Whole electrons as constraints: SnO⁻ as its bond stretches, (9e, 7o)

The bond length is set to r = 1.9, 2.8, 3.2 and 3.8 Å. At each point H is the Coulomb Hamiltonian of 9 electrons in the 7 active orbitals of a ²B₁ CASSCF/def2-SVP (core potential on Sn) solution, with 11 inner orbitals (6 a₁, 1 a₂, 2 b₁, 2 b₂) kept full. This finite model is defined by its integrals in double precision, and its lower bounds say nothing about the continuum.

The active orbitals are rotated to diagonalize their Löwdin population on one side of the bond, A (Sn), assigned to A if that exceeds ½, and made natural within each side. At 3.8 Å, A has orbitals 1, 2, 3 and 4 of these (C2v labels):
1 (a₁): Sn 5sσ
2 (b₁): Sn 5pπ
3 (b₂): Sn 5pπ
4 (a₁): Sn 5pσ
5 (b₁): O 2pπ
6 (a₁): O 2pσ
7 (b₂): O 2pπ

E(r) is H's lowest doublet eigenvalue, in millihartree (mEh) from −288.189 hartree, and the stretching energy is E(3.8 Å) − E(1.9 Å). Do the density-matrix lower bounds share out fractions of an electron, and what does it buy to forbid that?

Energy bounds are rounded outwards (lower ones down, upper ones up). The gaps and percentages that follow come from the printed numbers.

⟨H⟩ is linear in the one- and two-electron density matrices (the moments), so its minimum under conditions that every state obeys is a lower bound, here certified in interval arithmetic. The minimizing moments are called the optimum. With annihilators a, occupations n = a†a and their total N, ⟨B†B⟩ ≥ 0 for any linear combination B of monomials aa (D), a†a† (Q) or a†a (G). For aaa (T1) or a†aa (T2), the three-electron terms cancel in ⟨B†B + BB†⟩ ≥ 0. With S_z = S = 1/2, the sum rules are ⟨X(N↑ − 5)⟩ = ⟨X(N↓ − 4)⟩ = ⟨XS₊⟩ = 0 for X = 1 or a†a.

A count K, meaning a sum of occupations with integer coefficients, has integer eigenvalues, so ⟨(K − j)(K − j − 1)⟩ ≥ 0 for every whole j. This cut is linear in the moments. It says that if ⟨K⟩ has the fractional part f, then K's variance is at least f(1 − f), where G only asks for 0.

Full CI gives a numerically exact trial state Ψ, and a stretching energy of 106.895 mEh. Each lower bound below is followed by its gap to the trial energy, as a share of that. N_A counts the active electrons on A, and is listed by its mean and variance (rounded and uncertified). A ! marks a variance that no state could have.
r | E ≤ | N_A in Ψ | E ≥ by DQG | its N_A | E ≥ by DQG+T1+T2 | its N_A
1.9 Å | 0.253 | 4.427, 0.499 | −6.52 (6.3%) | 4.438, 0.470 | −0.456 (0.66%) | 4.428, 0.493
2.8 Å | 76.43 | 4.626, 0.269 | 60.01 (15%) | 4.611, 0.189 ! | 72.82 (3.4%) | 4.623, 0.239
3.2 Å | 96.20 | 4.790, 0.181 | 79.38 (16%) | 4.701, 0.117 ! | 89.85 (5.9%) | 4.727, 0.129 !
3.8 Å | 107.148 | 4.945, 0.056 | 92.10 (14%) | 4.780, 0.038 ! | 97.88 (8.7%) | 4.795, 0.034 !
So at 3.8 Å, DQG and DQG+T1+T2 share the charge between the sides as no state or mixture of states could.

At 3.8 Å, Ψ has the leading weights |2111211⟩ 0.940, |2110221⟩ 0.054, |2112201⟩ 0.0020, |2101212⟩ 0.0020 (digits are occupations), and the mean occupations 2.00, 1.00, 1.00, 0.95, 2.00, 1.05, 1.00. The DQG optimum has 1.99, 0.98, 0.96, 0.85, 1.98, 1.15, 1.09. A search over coefficients 0 and ±1 now adds, at first one at a time, cuts that are violated by over 0.001 (n with no arrow counts both spins). Each line describes the optimum under the cuts above it, only the first few are shown, and a sum marked ≈ was taken before rounding. From DQG, each line's cut is the best of up to six tried, except an opening one for N_A.

From DQG, where E ≥ 92.10:
K = N_A = n₁ + n₂ + n₃ + n₄ has the mean 1.993 + 0.981 + 0.960 + 0.845 ≈ 4.780 and, from its terms' variances and covariances, the variance 0.013 + 0.021 + 0.039 + 0.134 + 2(−0.005 − 0.003 − 0.005 + 0.016 − 0.035 − 0.053) ≈ 0.038, below 0.780×0.220 = 0.172 (in Ψ, 4.945 and 0.056). Imposing ⟨(K − 4)(K − 5)⟩ ≥ 0 gives E ≥ 103.21, with 74% of the gap closed.
K = n₁↓ + n₄ + n₆ has the mean 3.0145 and the variance 0.0070, below 0.0145×0.9855 = 0.0143 (in Ψ, 3.0009 and 0.0010). Imposing ⟨(K − 3)(K − 4)⟩ ≥ 0 gains next to nothing.

From DQG+T1+T2, where E ≥ 97.88:
K = N_A = n₁ + n₂ + n₃ + n₄ has the mean 4.795 and the variance 0.034, below 0.795×0.205 = 0.163 (in Ψ, 4.945 and 0.056). Imposing ⟨(K − 4)(K − 5)⟩ ≥ 0 gives E ≥ 105.926, with 87% of the gap closed.

At 2.8 Å, the orbitals are 1 [Sn 5sσ, a₁], 2 [Sn 5pπ, b₁], 3 [Sn 5pπ, b₂], 4 [Sn 5pσ, a₁], 5 [O 2pπ, b₁], 6 [O 2pσ, a₁] and 7 [O 2pπ, b₂], with the first 4 on A. Ψ has the leading weights |2111211⟩ 0.559, |2110221⟩ 0.337, |2101212⟩ 0.030, |2210121⟩ 0.018, and the mean occupations 1.99, 1.04, 0.95, 0.64, 1.96, 1.37, 1.05. The DQG optimum has 1.99, 1.05, 0.97, 0.60, 1.77, 1.41, 1.21.

From DQG, where E ≥ 60.01:
K = N_A = n₁ + n₂ + n₃ + n₄ has the mean 1.987 + 1.046 + 0.974 + 0.604 ≈ 4.611 and, from its terms' variances and covariances, the variance 0.025 + 0.071 + 0.097 + 0.270 + 2(−0.007 − 0.007 − 0.013 − 0.017 − 0.037 − 0.056) ≈ 0.189, below 0.611×0.389 = 0.238 (in Ψ, 4.626 and 0.269). Imposing ⟨(K − 4)(K − 5)⟩ ≥ 0 gives E ≥ 62.06, with 12% of the gap closed.
K = n₃ + n₇ has the mean 2.172 and the variance 0.100, below 0.172×0.828 = 0.142 (in Ψ, 2.002 and 0.005). Imposing ⟨(K − 2)(K − 3)⟩ ≥ 0 gives E ≥ 62.34, with 14% of the gap closed so far.
K = n₂ + n₅ has the mean 2.853 and the variance 0.107, below 0.853×0.147 = 0.125 (in Ψ, 2.999 and 0.003). Imposing ⟨(K − 2)(K − 3)⟩ ≥ 0 gives E ≥ 62.40, with 15% of the gap closed so far.

From DQG+T1+T2, where E ≥ 72.82:
K = n₃ + n₇ has the mean 2.0931 and the variance 0.0760, below 0.0931×0.9069 = 0.0844 (in Ψ, 2.0020 and 0.0055). Imposing ⟨(K − 2)(K − 3)⟩ ≥ 0 gives E ≥ 72.84, with 0.6% of the gap closed.
K = n₂ + n₅ has the mean 2.9194 and the variance 0.0721, below 0.9194×0.0806 = 0.0741 (in Ψ, 2.9987 and 0.0026). Imposing ⟨(K − 2)(K − 3)⟩ ≥ 0 gains next to nothing.

The lower bounds after up to 30 such cuts each (at most 12 a round), with the share of each gap that the cut for N_A alone closes, and that all of them close (– if the search found none violated by over 0.001 at the start, or there was no gap):
r | DQG and cuts | N_A alone | all cuts | DQG+T1+T2 and cuts | N_A alone | all cuts
1.9 Å | −6.49 (6.3%) | – | 0.4% | −0.456 (0.66%) | – | –
2.8 Å | 62.49 (13%) | 12% (E ≥ 62.06) | 15% | 72.84 (3.4%) | – | 0.6%
3.2 Å | 86.42 (9.1%) | 40% (E ≥ 86.13) | 42% | 92.74 (3.2%) | 45% (E ≥ 92.73) | 46%
3.8 Å | 103.26 (3.6%) | 74% (E ≥ 103.21) | 74% | 105.926 (1.1%) | 87% (E ≥ 105.926) | 87%

At 3.8 Å, DQG with cuts (21 s, the whole search included) is tighter than DQG+T1+T2 without (6.0 s). In this orbital space the stretching energy is at least 92.10 − 0.253 = 91.847 mEh by DQG, and at least 105.926 − 0.253 = 105.673 by DQG+T1+T2 and cuts.